The spatial extent of trans-diazene from density matrices under an energy cap

trans-Diazene, HNNH, is a chain H–N–N–H with dihedral angle τ (0° is cis), with its middle bond along z, lying in the yz plane when planar. It has N–H = 1.04 Å, N–N = 1.24 Å, ∠HNN = 107° and τ = 180°. Ĥ is the Coulomb Hamiltonian of 8 electrons (8 more are frozen) in 8 orbitals: 3ag² 3bu² 1au² 4ag² of Hartree–Fock (RHF) in cc-pVDZ, and the 4 virtual combinations closest to the STO-3G space. Its rounded integrals define a finite-basis problem, not the continuum one. Energies are in mEh, with totals counted from E(RHF) = −110.007 Eh. The Fock levels are 3ag −660 (73% on N), 3bu −640 (95% on N), 1au −510 (100% on N), 4ag −398 (87% on N), 1bg 214 (100% on N), 4bu 528 (65% on H), 5ag 601 (51% on H) and 5bu 821 (100% on N). Percentages are uncertified weights of orbitals on sets of like atoms and, below, of vectors in excitations i → a of the RHF determinant (only the largest are listed).

ψ is the lowest of 480 ¹Ag states (in C₂h), and A is the spatial extent, Σr² over the 8 active electrons, about the centre of nuclear charge (in a₀²). Operators are projected on these states. Enclose ⟨A⟩ in ψ by semidefinite programs over the 334 elements of the one- and two-electron density matrices, given the electron number N, the spin S and an upper bound U on the energy. Bounds are rounded outwards. Widths are taken from the printed bounds; other table entries, intermediate steps and diagnostics use unrounded values.

The one-electron matrix of A has the rounded eigenvalues 2.17, 3.32, 3.52, 3.81, 3.87, 4.88, 8.52, 9.29. Filling the unrounded ones from either end with 4 pairs gives A₋ = 25.6 ≤ A ≤ A₊ = 53.2. Shell by shell, RHF gives 2×5.228 (3ag) + 2×4.338 (3bu) + 2×3.805 (1au) + 2×5.357 (4ag) ≈ 37.46. Every state has ⟨O†O⟩ ≥ 0 for O ~ aa (D), a†a† (Q) and a†a (G), and ⟨O†O + OO†⟩ ≥ 0 for aaa (T1) and a†aa (T2). For O ~ a†a that keep its spin and spatial symmetry, the eigenstate ψ also obeys 6 Brillouin equations ⟨[Ĥ, O]⟩ = 0 (B) and, being the lowest, stability, ⟨[O†, [Ĥ, O]]⟩ ≥ 0 (St). So ⟨A⟩ lies between the extremes of A over all density matrices that pass these tests and have ⟨Ĥ⟩ ≤ U; no gap is needed. With U = −85.33, from full CI, verified dual solutions give these intervals, whose widths are in units of 0.0960, the distance from RHF's 37.4559 to the uncertified true 37.5519:
conditions | largest block | seconds | energy ≥ | ⟨A⟩ | width
D and occupations ≤ 2 | 14 | 0.35 | −2755 | [25.7, 53.2] | 290
DQ | 14 | 0.40 | −866 | [32.2, 45.5] | 140
DQG | 20 | 0.98 | −98 | [36.5, 38.7] | 23
DQG + B | 20 | 0.91 | −98 | [37.33, 37.88] | 5.7
DQG + T1 + T2 | 144 | 26 | −85.69 | [37.36, 37.74] | 4.0
DQG + T1 + T2 + B | 144 | 23 | −85.69 | [37.511, 37.595] | 0.88

B removes 75% of the DQG width. It cannot raise the energy bound, since the relaxed set is closed under orbital rotations. T1 and T2 take the distance from that bound to U from 12.67 to 0.36, for which a square-root law predicts a width of 2.2×√(0.36/12.67) ≈ 0.37; it is 0.38. Keeping occupations between 0 and 2, DQG + B gives [37.23, 37.97] without D, [37.03, 37.97] without Q and [33.6, 44.1] without G.

On states of this N and S, with the squares O†O sorted by O's spin, the DQG certificates read, with rounded multipliers, A − 36.5 ⪰ 0.0437(U − Ĥ) + squares, whose mean in ψ includes 59% from singlet G, 20% from triplet G and 8.7% from singlet D; and 38.7 − A ⪰ 0.0461(U − Ĥ) + squares, whose mean in ψ includes 56% from singlet G, 21% from triplet G and 9.1% from singlet D. DQG's extreme one-electron density matrices (uncertified) differ most in:
element | of A | at the minimum | in ψ | at the maximum
4ag–5ag | 1.94 | −0.067 | 0.037 | 0.154
3ag–5ag | 2.18 | −0.090 | −0.008 | 0.076
3bu–4bu | 1.66 | −0.069 | 0.010 | 0.084
3bu–5bu | 0.54 | −0.045 | −0.022 | −0.002
The minimum has |⟨[Ĥ, O]⟩| = 190 for the rotation of 3ag into 5ag, and a violated doublet T2 condition, led by a†(5ag) a(4bu) a(3ag). The maximum has |⟨[Ĥ, O]⟩| = 190 for the rotation of 3ag into 5ag, and a violated doublet T2 condition, led by a†(4bu) a(5ag) a(4ag).

Looser caps give these intervals, beside the extremes over genuine states under the same cap:
cap U | all ¹Ag states (uncertified) | DQG | DQG + B | DQG + B + St
none | – | [25.6, 53.2] | [29.0, 51.4] | [31.4, 48.1]
0 (RHF) | [34.8, 40.6] | [34.6, 40.8] | [36.5, 38.7] | [36.5, 38.7]
−81.8 (CISD) | [37.0, 38.2] | [36.3, 38.9] | [37.29, 37.93] | [37.29, 37.93]
−85.33 (full CI) | [37.520, 37.584] | [36.5, 38.7] | [37.33, 37.88] | [37.33, 37.88]

Under the RHF and CISD caps, DQG + B gives a narrower interval than perfect knowledge of which density matrices belong to states would. With no cap, B and St leave 61% of DQG's interval, and B alone 81%. The RHF value, 37.4559, is first excluded by DQG + T1 + T2 + B, and that proves that correlation in this space raises ⟨A⟩ by 0.055 to 0.140 a₀².